Extending a lower bound as orbitals are added: 6 electrons in 5 orbitals of Zn(CH₃)₂ with its Zn–C2 and Zn–C6 bonds stretched to 3.15 Å

Zn(CH₃)₂, bent to 120°, with its Zn–C2 and Zn–C6 bonds stretched from 1.97 to 3.15 Å. Bond lengths in Å: C6–H8 1.10. We keep 6 electrons in 5 delocalized RHF/def2-SVP orbitals, named by their main parts, and freeze the other 42. Filled in the mean field: 1 = σ(C6–H8), 2 = σ(Zn–C6) + σ(Zn–C2), 3 = σ(Zn–C6) − σ(Zn–C2). Empty: 4 = σ*(C2–Zn–C6), 5 = σ*(C6–H8).

Let a_p and b_p remove an up and a down electron from orbital p, and E_pq = a_p†a_q + b_p†b_q. Then H = Σ h_pq E_pq + ½ Σ (pq|rs) (E_pq E_rs − δ_qr E_ps) is defined by these rounded integrals, with h_pq = h_qp and (pq|rs) = (qp|rs) = (rs|pq). Any others are set to zero. That can drop small repulsion integrals, apart from their mean field, which we add to h. With that and the rounding, this H is only a model of the active space. Energies are in millihartree.
h11 = −2215, h22 = −1375, h33 = −1467, h44 = −1357, h55 = −1339, h12 = 17, h13 = −12, h14 = −54, h15 = −122, h23 = −181, h24 = −88, h25 = −4, h34 = −231, h35 = −11, h45 = −24
(11|11) = 681, (11|22) = 192, (11|33) = 267, (11|44) = 254, (11|55) = 622, (22|22) = 262, (22|33) = 248, (22|44) = 256, (22|55) = 188, (33|33) = 298, (33|44) = 287, (33|55) = 263, (44|44) = 297, (44|55) = 251, (55|55) = 626
(12|12) = 9, (13|13) = 20, (14|14) = 16, (15|15) = 143, (23|23) = 95, (24|24) = 67, (25|25) = 6, (34|34) = 113, (35|35) = 15, (45|45) = 12
(11|12) = −32, (11|13) = −23, (11|14) = 13, (11|15) = 9, (11|23) = 101, (11|24) = 53, (11|25) = 10, (11|34) = 126, (11|35) = 18, (11|45) = 21, (22|12) = 9, (22|13) = 11, (22|14) = 6, (22|15) = 19, (22|23) = −11, (22|24) = −15, (22|34) = −11, (22|35) = −2, (22|45) = −2, (33|12) = 6, (33|13) = 13, (33|14) = 15, (33|15) = 40, (33|23) = 3, (33|24) = 48, (33|25) = −5, (33|34) = 8, (33|35) = −6, (33|45) = −2, (44|12) = 7, (44|13) = 13, (44|14) = 14, (44|15) = 44, (44|23) = −4, (44|24) = 33, (44|25) = −4, (44|35) = −4, (44|45) = −2, (55|12) = −32, (55|13) = −27, (55|14) = 7, (55|15) = −3, (55|23) = 100, (55|24) = 54, (55|25) = 6, (55|34) = 126, (55|35) = 10, (55|45) = 12
(12|13) = 13, (12|14) = 9, (12|15) = 11, (12|24) = −5, (12|35) = 2, (12|45) = 3, (13|14) = 16, (13|15) = 19, (13|23) = 5, (13|25) = 2, (13|34) = 4, (13|35) = 4, (13|45) = 6, (14|15) = 19, (14|23) = 10, (14|24) = 7, (14|25) = 2, (14|34) = 14, (14|35) = 5, (14|45) = 8, (15|23) = 23, (15|24) = 16, (15|25) = −19, (15|34) = 35, (15|35) = −23, (15|45) = −9, (23|24) = −8, (23|25) = −3, (23|34) = 89, (23|35) = −5, (24|25) = −4, (24|34) = −4, (24|35) = −3, (25|34) = −5, (25|35) = 10, (25|45) = 8, (34|35) = −6, (35|45) = 13

We have numbered the empty orbitals roughly in order of falling occupation, from a preliminary diagonalization of the whole active space. We begin with orbitals 1 to 4, dropping every term of H that has another, and then bring back orbital 5. H, E₀, the operators and the sums over orbitals always refer to the orbitals kept so far.

E₀ is the lowest energy of this finite-basis H for 6 electrons with total spin 0. ⟨H⟩ is linear in the moments γ_pq = ⟨E_pq⟩ and Γ(pq|rs) = ⟨E_pq E_rs⟩ − δ_qr γ_ps, the spin-free one- and two-electron reduced density matrices (RDMs). As H is real, we can take the state to be real, with γ_pq = γ_qp and Γ(pq|rs) = Γ(rs|pq) = Γ(qp|sr). Minimizing ⟨H⟩ over all values of the moments that meet a chosen set of necessary conditions is a semidefinite program, and gives a lower bound (the variational 2-RDM method, or bootstrap).

Our operators are the excitations E_pq, the triplet excitations M_pq = √6 b_p†a_q, the singlet pairs S_pq = b_q a_p + b_p a_q, the triplet pairs T_pq = √6 a_q a_p, the hole pairs S† and T†, and c_p = √2 a_p and c†. The square roots only clear fractions. Averaging a state over all directions of its spin leaves γ and Γ unchanged, so we always do so, for trial states too. Then γ and Γ determine the averages of our operators' products. Normal ordering gives
⟨E_pq†E_rs⟩ = δ_pr γ_qs + Γ(qp|rs)
⟨M_pq†M_rs⟩ = 3δ_pr γ_qs − Γ(qp|rs) − 2Γ(qs|rp)
⟨S_pq†S_rs⟩ = Γ(pr|qs) + Γ(ps|qr)
⟨T_pq†T_rs⟩ = Γ(pr|qs) − Γ(ps|qr)
For holes, add 2δ_pq w_rs + 2δ_rs w_pq − δ_ps w_rq − δ_rq w_ps to each Γ(pq|rs), where w = δ − γ.

The N-representability conditions that we impose are:
- Sum rules, two for the number of electrons and one for the total spin: Σ γ_pp = 6, Σ_r Γ(pq|rr) = 5γ_pq and Σ_r Γ(pr|rq) = −γ_pq.
- Box bounds: 0 ≤ γ_pp ≤ 2, 0 ≤ Γ(pp|qq) ≤ 4, and any other γ is within ±1 and Γ within ±2.
- ⟨A†A⟩ ≥ 0 for each single operator A above.
- The square O†O has ⟨O†O⟩ ≥ 0 for every real combination O of the operators in a chosen basis, so that their moment matrix ⟨A†B⟩ is positive semidefinite. It has a block for each type of operator, and the constant 1 counts as type E. Complete blocks give the P (S, T), Q (S†, T†) and G (E, M) conditions. With only two holes, as at the start, Q alone would already be exact.

This H is small enough to diagonalize, so we do that first. To make a trial state, we take the main kets of the exact lowest state, and optimize and round their amplitudes. This trial state, which we don't normalize, gives an upper bound. In its kets, pq creates the singlet pair a_p†b_q† + a_q†b_p†, and pp creates a_p†b_p†.
ψ = 200|11 22 33⟩ − 84|11 22 44⟩ − 24|11 24 33⟩ − 6|11 33 44⟩ + 5|13 22 44⟩ − 4|11 23 44⟩ − 2|14 22 33⟩ − 2|22 33 44⟩
Its energy is U ≈ −6343.874, and its correlation energy, counted from its first ket, is 51. The orbitals hold 2.00, 1.97, 1.71 and 0.32 electrons. By the gap we mean U minus the lower bound, and by a gain or loss a rise or fall of the lower bound. We also solve with complete blocks beforehand, and use that bound and E₀ to judge our progress and decide when to stop.

We start with these operators in the basis:
Complete blocks: T
The bound is then −10265.

At each step we look for single operators or small groups that would rule out the current minimizer, and shortlist them, mainly by cheap estimates that use ψ. We try each candidate by solving again, and keep the one that raises the bound most per operator. Those that we show or work through are picked afterwards: the winner, and a sample that favours large gains and violations. Choices are made before rounding, and ties or very near ties are broken arbitrarily. Gains, losses and computed bounds follow from the rounded gaps, so a very small gain or loss shows as zero. Moments, matrix entries, weights and other diagnostics are each rounded from unrounded values, so they can disagree in the last digits, or show as zero when small. Numbers are computed in floating point unless they are called proved. Proved bounds are rounded outwards, and the windows between them come from the printed numbers, as do percentages. By the minimizer we mean the optimal moments, taken near their analytic centre if they aren't unique.

The dual solution is a certificate: it writes ⟨H⟩ as the bound plus nonnegative terms, such as weighted squares. A term's slack is its value in ψ, so the slacks add up to the gap and show where the bound, or ψ, falls short. In a tight certificate, an operator's square can therefore have a large weight only if the operator nearly annihilates ψ. A certificate's split into squares isn't unique, so squares that we quote in different places can come from different splits. In tables, O combines the new operators, and perhaps some already in the basis, so that its square has a negative average at the minimizer.

Step 1. The gap is 3921. We try 22 candidates, and show 7.
Terms with most slack, taking at most one from each block: 172(2 + Γ(11|34)) has 343; 178(2 + Γ(23|43)) has 341; 135(2 + Γ(23|34)) has 296.
The off-diagonal moments that lower the minimizer's energy most, relative to ψ, are Γ(11|34) = −2 (−0.01 in ψ; coefficient 252 in ⟨H⟩, counting every term with this moment), Γ(11|23) = −2 (0.03 in ψ; coefficient 202 in ⟨H⟩) and Γ(23|34) = −2 (0.19 in ψ; coefficient 178 in ⟨H⟩).
add | O | ⟨O†O⟩ | in ψ | gain
M11, M13, M32 | M11 + M13 − 0.9 M32 | −37 | 0.7 | 493
M11, M13, M34 | M11 + M13 − 0.9 M34 | −37 | 0.7 | 510
M11, M14, M32 | M11 + M14 − 0.9 M32 | −35 | 0.7 | 329
M13, M14 | M13 − M14 | −14 | <0.1 | 563
S13, S14 | S14 + 0.8 S13 | −5.0 | 1.4 | 354
S11†, S12†, S13† | S11† − 0.9 S12† − 0.9 S13† | −25 | <0.1 | 715
S23†, S34† | S23† + S34† | −7.3 | <0.01 | 371
We keep M13 and M14. Since M14 puts an electron into the nearly full σ(C6–H8), it nearly annihilates ψ, and its square averages to only 0.0036 there. The new certificate has M14 in the square of M14 − M13, with weight 48, and its cross terms with M14 supply 189 of the coefficient 252 of Γ(11|34) in ⟨H⟩.

Step 2. The gap is 3358. We try 22 candidates, and show 10.
(a) The minimizer has Γ(11|23) = −2 (0.03 in ψ; coefficient 202 in ⟨H⟩) and Γ(12|31) = −2 (−0.01 in ψ; coefficient 26 in ⟨H⟩). For A = S12† and B = S13†,
⟨A†A⟩ = 2 − γ11 − γ22 + Γ(11|22) + Γ(12|21) = 0
⟨A†B⟩ = −γ23 + Γ(11|23) + Γ(12|31) = −4.05, ⟨B†B⟩ = 2 − γ11 − γ33 + Γ(11|33) + Γ(13|31) = 0
So O = A + B has ⟨O†O⟩ = −8.1, against less than 0.01 in ψ.
Adding S12† and S13† would constrain Γ(11|23) and Γ(12|31), whose box-bound terms have slack 295 + 152 = 447. They gain 347.
(b) The minimizer has Γ(23|34) = −2 (0.19 in ψ; coefficient 178 in ⟨H⟩), Γ(23|23) = −2 (0.02 in ψ; coefficient 95 in ⟨H⟩), Γ(23|43) = −2 (−0.08 in ψ; coefficient 178 in ⟨H⟩), γ22 = 1.94, γ24 = −0.08, γ33 = 1.82, γ44 = 0.24, Γ(23|32) = −1.76 and Γ(34|43) = −0.06. For O = E23 + E32 + E34,
⟨O†O⟩ = [γ33 + Γ(23|32)] + [γ22 + Γ(23|32)] + [γ44 + Γ(34|43)] + 2Γ(23|23) + 2Γ(23|43) + 2[γ24 + Γ(23|34)] = 0.06 + 0.18 + 0.18 − 4.00 − 4.00 − 4.16 = −11.74, against 0.5 in ψ.
Adding E23, E32 and E34 would constrain Γ(23|43), Γ(23|34) and Γ(23|23), whose box-bound terms have slack 341 + 301 + 192 = 834. They gain 715.
(c) The minimizer has Γ(11|23) = −2 (0.03 in ψ; coefficient 202 in ⟨H⟩), Γ(12|31) = −2 (−0.01 in ψ; coefficient 26 in ⟨H⟩), γ23 = 0.05, Γ(11|22) = 3.88, Γ(11|33) = 3.63, Γ(12|21) = −1.94 and Γ(13|31) = −1.82. For O = M12 − M13,
⟨O†O⟩ = [3γ22 − 2Γ(11|22) − Γ(12|21)] + [3γ33 − 2Γ(11|33) − Γ(13|31)] − 2[3γ23 − 2Γ(11|23) − Γ(12|31)] = 0.00 + 0.02 − 12.30 = −12.28, against less than 0.1 in ψ.
Adding M12 would constrain Γ(11|23), Γ(12|31) and Γ(11|24), whose box-bound terms have slack 295 + 152 + 94 = 541. It gains 518.
Gains from other candidates: M11 → 183; M23 → 37; M32 → 58; M41 → 80; M44 → 75; S23 and S34 → 280; S24† and S33† → 329.
We keep M12. Since M12 puts an electron into the nearly full σ(C6–H8), it nearly annihilates ψ, and its square averages to only 0.0041 there. The new certificate has M12 in the square of M12 − 0.65 M13 − 0.15 M14, with weight 65, and its cross terms with M12 supply −251 of the coefficient −362 of γ23 in ⟨H⟩.

Steps 3 to 19, showing only what we keep:
step | gap | add | O | ⟨O†O⟩ | in ψ | gain
3 | 2840 | M11 | M11 + M12 | −16 | <0.1 | 344
4 | 2496 | E23, E32, E34 | E23 + E32 + E34 | −12 | 0.5 | 799
5 | 1697 | E43 | E34 + E43 | −2.6 | 0.58 | 216
6 | 1481 | E14 | E14 + 0.9 E34 + 0.8 E43 | −5.5 | 0.28 | 179
7 | 1302 | M21, M22, M24 | M21 + M22 + M24 | −39 | 0.2 | 454
8 | 848 | M42 | M14 − 0.9 M42 | −8.7 | 4.0 | 148
9 | 700 | M32 | M32 + 0.7 M22 + 0.7 M24 | −16 | 0.9 | 113
10 | 587 | M31 | M14 − 0.9 M31 | −8.9 | 0.71 | 94
11 | 493 | E13 | E13 + 0.8 E34 + 0.7 E43 | −4.8 | 0.25 | 104
12 | 389 | E44 | E23 + E32 − 0.9 E44 | −4.9 | 0.76 | 70
13 | 319 | E11 | E34 + E43 + 0.8 E11 | −3.2 | 3.1 | 92
14 | 226.5 | E22 | E34 + E43 − 0.7 E22 | −2.0 | 2.5 | 74.6
15 | 151.9 | E24 | E24 + 0.8 E34 | −2.1 | 0.21 | 64.9
16 | 87.0 | E41 | E14 + 0.7 E41 | −2.0 | 0.80 | 32.0
17 | 55.0 | 1 | E23 + 0.8 E32 + 0.7 E22 − 1.1 | −0.29 | 0.34 | 16.7
18 | 38.3 | E42 | E24 + 0.2 E11 + 0.2 E42 − 0.2 E44 | −0.057 | 0.059 | 7.6
19 | 30.7 | S22†, S33†, S44† | S33† + 0.6 S44† + 0.5 S22† | −2.3 | 0.09 | 20.5

With 26 operators added, the gap is 10.16. We stop here to keep the program small. We try removing each operator in turn, and drop T12, T13, T14, T23, T24 and T34, which add little. The gap is then 10.16.

The sum-of-squares certificate for the conditions that we chose, rounded to rational numbers and verified in exact arithmetic, proves E₀ ≥ −6354.04.

With the trial state, we have proved −6354.04 ≤ E₀ ≤ −6343.87, a window of 10.17, or 20% of ψ's correlation energy. Our earlier diagonalization gave E₀ ≈ −6343.89, so the lower bound is off by 10.15 and the upper by 0.02.

Now bring back orbital 5, σ*(C6–H8). That can lower E₀, so the last lower bound need not hold.

As before, we first diagonalize H, solve with complete blocks, and make a trial state:
ψ = 500|11 22 33⟩ − 205|11 22 44⟩ − 59|11 24 33⟩ − 42|22 33 55⟩ + 18|22 44 55⟩ − 16|11 33 44⟩ + 13|13 22 44⟩ − 11|11 23 44⟩ − 8|13 22 55⟩ − 8|22 33 45⟩ + 7|13 22 45⟩ − 7|14 22 33⟩ − 6|12 33 55⟩ − 5|15 22 34⟩ + 5|24 33 55⟩ + 4|11 22 45⟩ − 4|11 22 55⟩ − 4|15 24 33⟩ − 4|22 33 44⟩ + 3|11 23 55⟩ + 3|12 44 55⟩ + 3|15 23 44⟩ + 3|22 35 44⟩ − 2|11 23 45⟩ + 2|14 22 55⟩ + 2|15 33 44⟩
Its energy is U ≈ −6359.836, and its correlation energy, counted from its first ket, is 67. The orbitals hold 1.98, 1.97, 1.72, 0.31 and 0.02 electrons.

With the basis that we have, the bound is −10576.

No operator in the basis acts on the new orbital yet. So for as long as box bounds account for over 30% of the gap, we try whole classes of operators that do, and keep the class that gains most per operator if it closes at least a fifth of the gap. The gap is 4216.
Off the diagonal, the energy is lowered most by Γ(34|55) = −2 (0.00 in ψ; coefficient 252 in ⟨H⟩), Γ(23|55) = −2 (0.00 in ψ; coefficient 200 in ⟨H⟩), Γ(15|15) = −2 (−0.17 in ψ; coefficient 143 in ⟨H⟩) and Γ(24|55) = −2 (0.00 in ψ; coefficient 108 in ⟨H⟩).
add | gain
E15, E25, E35, E45 | 2337
E15, E25, E35, E45, E51, E52, E53, E54, E55 | 4019
E51, E52, E53, E54 | 1957
M15, M25, M35, M45 | 2579
M15, M25, M35, M45, M51, M52, M53, M54, M55 | 3812
M51, M52, M53, M54 | 1662
S15, S25, S35, S45, S55 | 1368
S15†, S25†, S35†, S45†, S55† | 1445
T15, T25, T35, T45 | 82
T15†, T25†, T35†, T45† | 60
We keep M15, M25, M35 and M45.

The gap is 1637.
Slack in each block or other part of the certificate, leaving out any that rounds to zero: box bounds 1521, single operators 2, E 68, M 40, S† 6.
Off the diagonal, the energy is lowered most by Γ(15|15) = −2 (−0.17 in ψ; coefficient 143 in ⟨H⟩), Γ(15|44) = −2 (0.00 in ψ; coefficient 88 in ⟨H⟩), Γ(15|33) = −2 (0.01 in ψ; coefficient 80 in ⟨H⟩) and Γ(15|34) = −2 (−0.06 in ψ; coefficient 70 in ⟨H⟩).
add | gain
E15, E25, E35, E45 | 809
E15, E25, E35, E45, E51, E52, E53, E54, E55 | 1601
E51, E52, E53, E54 | 650
M51, M52, M53, M54 | 1052
M51, M52, M53, M54, M55 | 1233
S15, S25, S35, S45, S55 | 352
S15†, S25†, S35†, S45†, S55† | 282
T15, T25, T35, T45 | 46
T15†, T25†, T35†, T45† | 2
We keep M51, M52, M53 and M54.

The gap is 585.
Terms with most slack: the square of M15 − 0.63 M51 − 0.47 M13 + 0.46 M22 + … with weight 29 has 75; the square of E43 + 0.72 E34 + 0.68 E23 + 0.65 E32 + … with weight 56 has 62; 28(2 + Γ(45|55)) has 56.
Off the diagonal, the energy is lowered most by Γ(34|55) = −0.44 (0.00 in ψ; coefficient 252 in ⟨H⟩), Γ(23|55) = −0.54 (0.00 in ψ; coefficient 200 in ⟨H⟩), Γ(23|34) = −0.41 (0.19 in ψ; coefficient 178 in ⟨H⟩) and Γ(15|34) = −1.53 (−0.06 in ψ; coefficient 70 in ⟨H⟩).
add | gain
E15, E25, E35, E45 | 341
E15, E25, E35, E45, E51, E52, E53, E54, E55 | 563
E51, E52, E53, E54 | 269
M55 | 181
S15, S25, S35, S45, S55 | 151
S15†, S25†, S35†, S45†, S55† | 159
T15, T25, T35, T45 | 25
T15†, T25†, T35†, T45† | 11
We keep M55, which flips the spin in σ*(C6–H8).

The gap is 404.
Slack by part: box bounds 191, single operators 1, E 52, M 153, S† 7.
Terms with most slack: the square of M15 + 0.88 M22 − 0.75 M51 + 0.74 M11 + … with weight 21 has 68; 25(2 − Γ(14|35)) has 50.
Off the diagonal, the energy is lowered most by Γ(15|34) = −1.49 (−0.06 in ψ; coefficient 70 in ⟨H⟩), Γ(15|43) = −1.22 (0.03 in ψ; coefficient 70 in ⟨H⟩) and Γ(15|33) = −1.08 (0.01 in ψ; coefficient 80 in ⟨H⟩).
add | gain
E15, E25, E35, E45 | 262
E15, E25, E35, E45, E51, E52, E53, E54, E55 | 383
E51, E52, E53, E54 | 232
S15, S25, S35, S45, S55 | 10
S15†, S25†, S35†, S45†, S55† | 66
T15, T25, T35, T45 | 17
T15†, T25†, T35†, T45† | 15
We keep E15, E25, E35 and E45.

Step 1. The gap is 142.1. We try 32 candidates, and show 13.
(a) The minimizer has Γ(11|11) = 1.30 (1.98 in ψ), Γ(15|15) = −0.69 (−0.17 in ψ; coefficient 143 in ⟨H⟩), Γ(14|14) = −0.52 (−0.01 in ψ; coefficient 16 in ⟨H⟩), γ11 = 1.63, γ44 = 0.83, γ55 = 0.37, Γ(44|44) = 0.59, Γ(45|45) = −0.14 and Γ(55|55) = 0.33. For O = S11† + 0.4 S44† + 0.4 S55†,
⟨O†O⟩ = [4 − 4γ11 + 2Γ(11|11)] + 0.16[4 − 4γ44 + 2Γ(44|44)] + 0.16[4 − 4γ55 + 2Γ(55|55)] + 1.6Γ(14|14) + 1.6Γ(15|15) + 0.64Γ(45|45) = 0.08 + 0.30 + 0.51 − 0.83 − 1.10 − 0.09 = −1.13, against 0.91 in ψ.
Adding S11† and S55† gains 38.2, and separately they gain 10.8 and 2.7.
(b) The minimizer has Γ(11|44) = 1.28 (0.61 in ψ) and Γ(11|11) = 1.30 (1.98 in ψ). For A = E11, B = E23, C = E33 and D = E44,
⟨A†A⟩ = γ11 + Γ(11|11) = 2.93
⟨A†B⟩ = Γ(11|23) = −0.13, ⟨B†B⟩ = γ33 + Γ(23|32) = 0.29
⟨A†C⟩ = Γ(11|33) = 2.64, ⟨B†C⟩ = Γ(23|33) = 0.23, ⟨C†C⟩ = γ33 + Γ(33|33) = 2.82
⟨A†D⟩ = Γ(11|44) = 1.28, ⟨B†D⟩ = Γ(23|44) = 0.28, ⟨C†D⟩ = Γ(33|44) = 0.59, ⟨D†D⟩ = γ44 + Γ(44|44) = 1.43
So O = A + B − 0.8C − 0.7D has ⟨O†O⟩ = −0.65, against 0.25 in ψ.
Adding E33 gains 104.9.
Gains from other candidates: E31 → 11.2; E33 and E55 → 104.9; E51 → 17.0; E55 → 104.9; M23 → 13.0; M33 → 10.0; S11† → 10.8; S13† → 4.7; S24† → 11.7; S55† → 2.7; T24† and T34† → 9.5.
We keep E33. The sum E33 + E44 counts the electrons in orbital 3 and σ*(C2–Zn–C6) together, and that number fluctuates much less than its parts: its variance is 0.030 in ψ, against 0.48 for E33 alone. The new certificate has E33 in the square of E44 + 0.98 E22 + 0.96 E33 − 0.39 E34 − 3.96 + …, with weight 292, and its cross terms with E33 supply −221 of the coefficient −462 of γ34 in ⟨H⟩.

Step 2. The gap is 37.2. We try 31 candidates, and show 13.
Terms with most slack: the square of E15 + 0.44 E34 − 0.31 E22 + 0.93 + … with weight 139 has 11; the square of M15 − 0.26 M35 − 0.17 M51 − 0.12 M45 + … with weight 111 has 8.
(a) The minimizer has Γ(13|45) = −0.30 (−0.03 in ψ; coefficient 12 in ⟨H⟩), γ11 = 1.93, γ55 = 0.06, Γ(13|31) = −1.66 and Γ(45|54) = −0.03. For O = E45 + 0.7 E31,
⟨O†O⟩ = [γ55 + Γ(45|54)] + 0.49[γ11 + Γ(13|31)] + 1.4Γ(13|45) = 0.03 + 0.13 − 0.42 = −0.26, against 0.11 in ψ.
Adding E31 gains 4.4.
(b) The minimizer has Γ(12|55) = 0.044 (0.00 in ψ; coefficient −64 in ⟨H⟩), Γ(15|51) = −0.019 (0.000 in ψ; coefficient 143 in ⟨H⟩), Γ(11|55) = 0.019, Γ(15|52) = −0.009, Γ(22|55) = 0.082 and Γ(25|52) = −0.043. For O = S15 − 0.6 S25,
⟨O†O⟩ = [Γ(11|55) + Γ(15|51)] + 0.36[Γ(22|55) + Γ(25|52)] − 1.2[Γ(12|55) + Γ(15|52)] = 0.000 + 0.014 − 0.042 = −0.028, against 0.0081 in ψ.
Adding S15 and S25 gains 1.4.
(c) The minimizer has Γ(15|15) = −0.308 (−0.17 in ψ; coefficient 143 in ⟨H⟩), Γ(15|34) = −0.20 (−0.06 in ψ; coefficient 70 in ⟨H⟩), γ33 = 1.72, γ55 = 0.062, Γ(15|43) = 0.08 and Γ(34|43) = −0.05. For O = E15 + 0.2 E51 + 0.1 E43,
⟨O†O⟩ = [γ55 + Γ(15|51)] + 0.04[γ11 + Γ(15|51)] + 0.01[γ33 + Γ(34|43)] + 0.4Γ(15|15) + 0.2Γ(15|34) + 0.04Γ(15|43) = 0.043 + 0.076 + 0.017 − 0.123 − 0.040 + 0.003 = −0.024, against 0.037 in ψ.
Adding E51 gains 11.6.
Gains from other candidates: E12 → 5.1; E54 → 2.5; M23 → 1.8; M33 → 4.0; M34 and M43 → 5.6; M41 → 3.5; M44 → 4.0; S15 and S35 → 1.4; S12† → 0.4; S24† → 3.2.
We keep E51, which moves an electron from σ(C6–H8) to σ*(C6–H8). To see why E15 and E51 go together, note that E15|22 33 55⟩ = E51|11 22 33⟩. These kets have amplitudes −42 and 500 in ψ, so they cancel in E15 + 0.084 E51. Its square averages to 0.0039 in ψ, against 0.018 for E15 alone. The new certificate has E51 in the square of E15 + 0.19 E34 − 0.17 E35 + 0.13 E51 + …, with weight 280, and its cross terms with E51 supply 74 of the coefficient 143 of Γ(15|15) in ⟨H⟩.

Step 3. The gap is 25.57. We try 29 candidates.
Slack by part: single operators 0.1, E 14.7, M 10.6, S† 0.2.
Terms with most slack: the square of E22 − E34 − 0.86 E15 − 3.38 + … with weight 48 has 6; the square of M15 − 0.74 M35 − 0.58 M45 − 0.47 M25 + … with weight 28 has 4.5.
As a check, we then solve for each operator not yet in block E, with these gains: E12 → 4.14; E21 → 2.32; E31 → 2.77; E52 → 1.79; E53 → 1.43; E54 → 1.19; E55 → 0.00.
And for each not yet in block M: M23 → 1.11; M33 → 4.10; M34 → 0.84; M41 → 1.59; M43 → 1.36; M44 → 4.10.
And for each not yet in block S†: S11† → 2.01; S12† → 0.68; S13† → 0.56; S14† → 0.15; S15† → 0.00; S23† → 0.00; S24† → 3.53; S25† → 0.00; S34† → 0.00; S35† → 0.03; S45† → 0.17; S55† → 0.39.
The best of these is also the best of our candidates. We keep E12.

Step 4. The gap is 21.43. We try 28 candidates, and show 8.
(a) The minimizer has γ44 = 0.35 (0.31 in ψ) and Γ(13|45) = −0.20 (−0.03 in ψ; coefficient 12 in ⟨H⟩). For A = T14†, B = T24† and C = T35†,
⟨A†A⟩ = 6 − 3γ11 − 3γ44 + Γ(11|44) − Γ(14|41) = 0.02
⟨A†B⟩ = −3γ12 + Γ(12|44) − Γ(14|42) = −0.04, ⟨B†B⟩ = 6 − 3γ22 − 3γ44 + Γ(22|44) − Γ(24|42) = 0
⟨A†C⟩ = Γ(13|45) − Γ(15|43) = −0.25, ⟨B†C⟩ = Γ(23|45) − Γ(25|43) = 0.03, ⟨C†C⟩ = 6 − 3γ33 − 3γ55 + Γ(33|55) − Γ(35|53) = 0.82
So O = A + 0.5B + 0.3C has ⟨O†O⟩ = −0.087, against 0.079 in ψ.
Adding T14†, T24† and T35† gains 0.82.
(b) The minimizer has Γ(23|43) = −0.02 (−0.08 in ψ; coefficient 178 in ⟨H⟩) and Γ(24|44) = 0.10 (0.01 in ψ; coefficient 66 in ⟨H⟩). For A = S24†, B = S33† and C = S44†,
⟨A†A⟩ = 2 − γ22 − γ44 + Γ(22|44) + Γ(24|42) = 0.05
⟨A†B⟩ = 2Γ(23|43) = −0.05, ⟨B†B⟩ = 4 − 4γ33 + 2Γ(33|33) = 0.55
⟨A†C⟩ = −2γ24 + 2Γ(24|44) = 0.38, ⟨B†C⟩ = 2Γ(34|34) = −1.29, ⟨C†C⟩ = 4 − 4γ44 + 2Γ(44|44) = 3.19
So O = A − 0.8B − 0.4C has ⟨O†O⟩ = −0.14, against 0.008 in ψ.
Adding S24† gains 4.65.
(c) The minimizer has Γ(24|44) = 0.097 (0.01 in ψ; coefficient 66 in ⟨H⟩), γ44 = 0.351, Γ(22|44) = 0.62, Γ(24|42) = −0.27 and Γ(44|44) = 0.30. For O = M24 + 0.9 M44,
⟨O†O⟩ = [3γ44 − 2Γ(22|44) − Γ(24|42)] + 0.81[3γ44 − 3Γ(44|44)] − 5.4Γ(24|44) = 0.08 + 0.12 − 0.52 = −0.32, against 0.036 in ψ.
Adding M44 gains 4.13.
Gains from other candidates: E21 → 0.65; E31 → 2.97; M33 → 4.13; M34, M41 and M43 → 4.82; S23† → 0.10.
We keep S24†. Note that S24†|11 24 33⟩ = −S44†|11 22 33⟩. These kets have amplitudes −59 and 500 in ψ, so they cancel in S24† − 0.12 S44†. Its square averages to 0.00080 in ψ, against 0.047 for S24† alone. The new certificate has S24† in the square of S24† − 0.73 S22† − 0.3 S33† − 0.29 S44†, with weight 64.

Step 5. The gap is 16.78. We try 27 candidates, and show 8.
Slack by part: E 8.8, M 7.7, S† 0.3.
Terms with most slack: the square of M45 + 0.77 M35 + 0.64 M13 + 0.55 M14 + … with weight 14 has 3.3; the square of E15 + 0.82 E14 + 0.63 E13 + 0.62 + … with weight 54 has 3.2.
add | O | ⟨O†O⟩ | in ψ | gain
E21 | E35 + 0.9 E21 + 0.8 E13 − 0.8 E14 + 0.6 E34 + 0.4 E32 | −0.029 | 0.15 | 0.65
E31 | E45 + 0.6 E31 | −0.11 | 0.080 | 2.51
M23 | M23 − 0.8 M14 − 0.7 M12 + 0.7 M24 + 0.4 M32 | −0.16 | 0.14 | 0.62
M33 | M24 − M33 | −0.23 | 0.018 | 2.33
M34, M43 | M14 + M34 − 0.4 M43 | −0.48 | 0.038 | 3.11
S11† | S11† + S33† + 0.4 S44† | −0.44 | 0.034 | 1.54
S11†, S13†, S55† | S11† + S33† + 0.6 S13† + 0.5 S44† + 0.1 S55† | −0.80 | 0.019 | 2.64
T14†, T35† | T14† + 0.3 T35† | −0.043 | 0.081 | 0.31
We keep E31.

Step 6. The gap is 14.27. We try 27 candidates, and show 9.
add | O | ⟨O†O⟩ | in ψ | gain
E53 | E35 + 0.9 E14 + 0.2 E41 + 0.1 E53 | −0.022 | 0.078 | 1.63
M33 | M33 − 0.9 M24 | −0.22 | 0.017 | 2.64
M34 | M24 + 0.7 M14 + 0.4 M34 − 0.2 M42 | −0.066 | 0.29 | 0.26
M34, M43 | M14 + M34 − 0.4 M43 | −0.41 | 0.038 | 2.34
M44 | M24 + 0.9 M44 | −0.18 | 0.036 | 2.64
S11†, S13†, S55† | S33† + 0.9 S11† + 0.8 S13† + 0.5 S44† + 0.1 S55† | −0.57 | 0.020 | 1.91
S13† | S13† + 0.9 S33† + 0.4 S44† | −0.25 | 0.002 | 0.66
S23† | S23† + 0.9 S33† + 0.3 S44† | −0.11 | 0.010 | 0.20
S45† | S33† + 0.33 S44† − 0.1 S45† | −0.011 | 0.034 | 0.09
We keep M33. The new certificate has M33 in the square of M33 − 0.95 M24 − 0.3 M13 + 0.08 M42 + …, with weight 13, and its cross terms with M33 supply 47 of the coefficient 178 of Γ(23|34) in ⟨H⟩.

Step 7. The gap is 11.63. We try 24 candidates, and show 6.
Off the diagonal, the energy is lowered most by Γ(23|34) = 0.13 (0.19 in ψ; coefficient 178 in ⟨H⟩), Γ(11|23) = −0.01 (0.03 in ψ; coefficient 202 in ⟨H⟩) and γ24 = −0.15 (−0.19 in ψ; coefficient −176 in ⟨H⟩).
add | O | ⟨O†O⟩ | in ψ | gain
E53 | E14 + E35 + 0.2 E41 + 0.1 E53 | −0.026 | 0.078 | 1.66
M34 | M33 − 0.7 M24 + 0.5 M14 − 0.1 M34 − 0.05 M53 | −0.0075 | 0.024 | 0.20
M34, M43 | M15 + 0.9 M34 − 0.4 M43 − 0.2 M51 | −0.33 | 0.10 | 2.17
M43 | M15 + 0.3 M14 − 0.1 M43 − 0.1 M51 | −0.031 | 0.036 | 1.87
S12† | S12† + 0.8 S33† + 0.4 S44† | −0.19 | 0.018 | 0.76
T23†, T24†, T34† | T24† − 0.9 T34† − 0.6 T23† | −0.069 | 0.0011 | 0.86
We keep M43.

Steps 8 to 12, showing only what we keep:
step | gap | add | O | ⟨O†O⟩ | in ψ | gain
8 | 9.76 | M41 | M14 + 0.4 M21 − 0.2 M41 | −0.043 | 0.13 | 1.07
9 | 8.69 | E53 | E25 + 0.9 E35 − 0.2 E23 + 0.1 E53 − 0.04 E51 | −0.012 | 0.016 | 0.80
10 | 7.89 | S11†, S34†, S55† | S11† + 0.9 S33† + 0.6 S34† + 0.4 S44† + 0.2 S55† | −0.40 | 0.052 | 1.82
11 | 6.07 | S23† | S23† + 0.9 S11† + 0.1 S55† | −0.072 | 0.0034 | 1.19
12 | 4.88 | E54 | E13 + 0.9 E45 + 0.3 E54 + 0.1 E44 | −0.017 | 0.042 | 0.47

With 27 operators added, the gap is 4.41. We stop here to keep the program small. We try removing each operator in turn, but drop none.

The sum-of-squares certificate for the conditions that we chose, rounded to rational numbers and verified in exact arithmetic, proves E₀ ≥ −6364.25. These are some of its main squares:
weight | operator | slack
399 | E15 − 0.1 E25 + 0.1 E14 − 0.26 + … | 0.41
342 | E44 + 0.98 E22 + 0.95 E33 − 4.03 + … | 0.33
100 | M15 − 0.16 M25 − 0.12 M35 − 0.1 M51 + … | 0.41
49 | E34 + 0.74 E23 + 0.44 E13 + 0.41 E14 + … | 0.32
29 | S33† + 0.62 S22† + 0.48 S34† + 0.45 S44† + … | 0.20
The sum E33 + E44 counts the electrons in orbital 3 and σ*(C2–Zn–C6) together, and that number fluctuates much less than its parts: its variance is 0.030 in ψ, against 0.50 for E44 alone.

With the trial state, we have proved −6364.25 ≤ E₀ ≤ −6359.83, a window of 4.42, or 6.6% of ψ's correlation energy. Our earlier diagonalization gave E₀ ≈ −6360.03, so the lower bound is off by 4.22 and the upper by 0.20.

Here is a summary, with the gaps that complete blocks would leave, alone and with the T1 and T2 conditions (⟨O†O + OO†⟩ ≥ 0 for every cubic O):
orbitals | operators kept | gap | with P, Q and G | with T1 and T2 too
4 | 26 | 10.16 | 0.019 | 0.019
5 | 53 | 4.41 | 1.575 | 0.209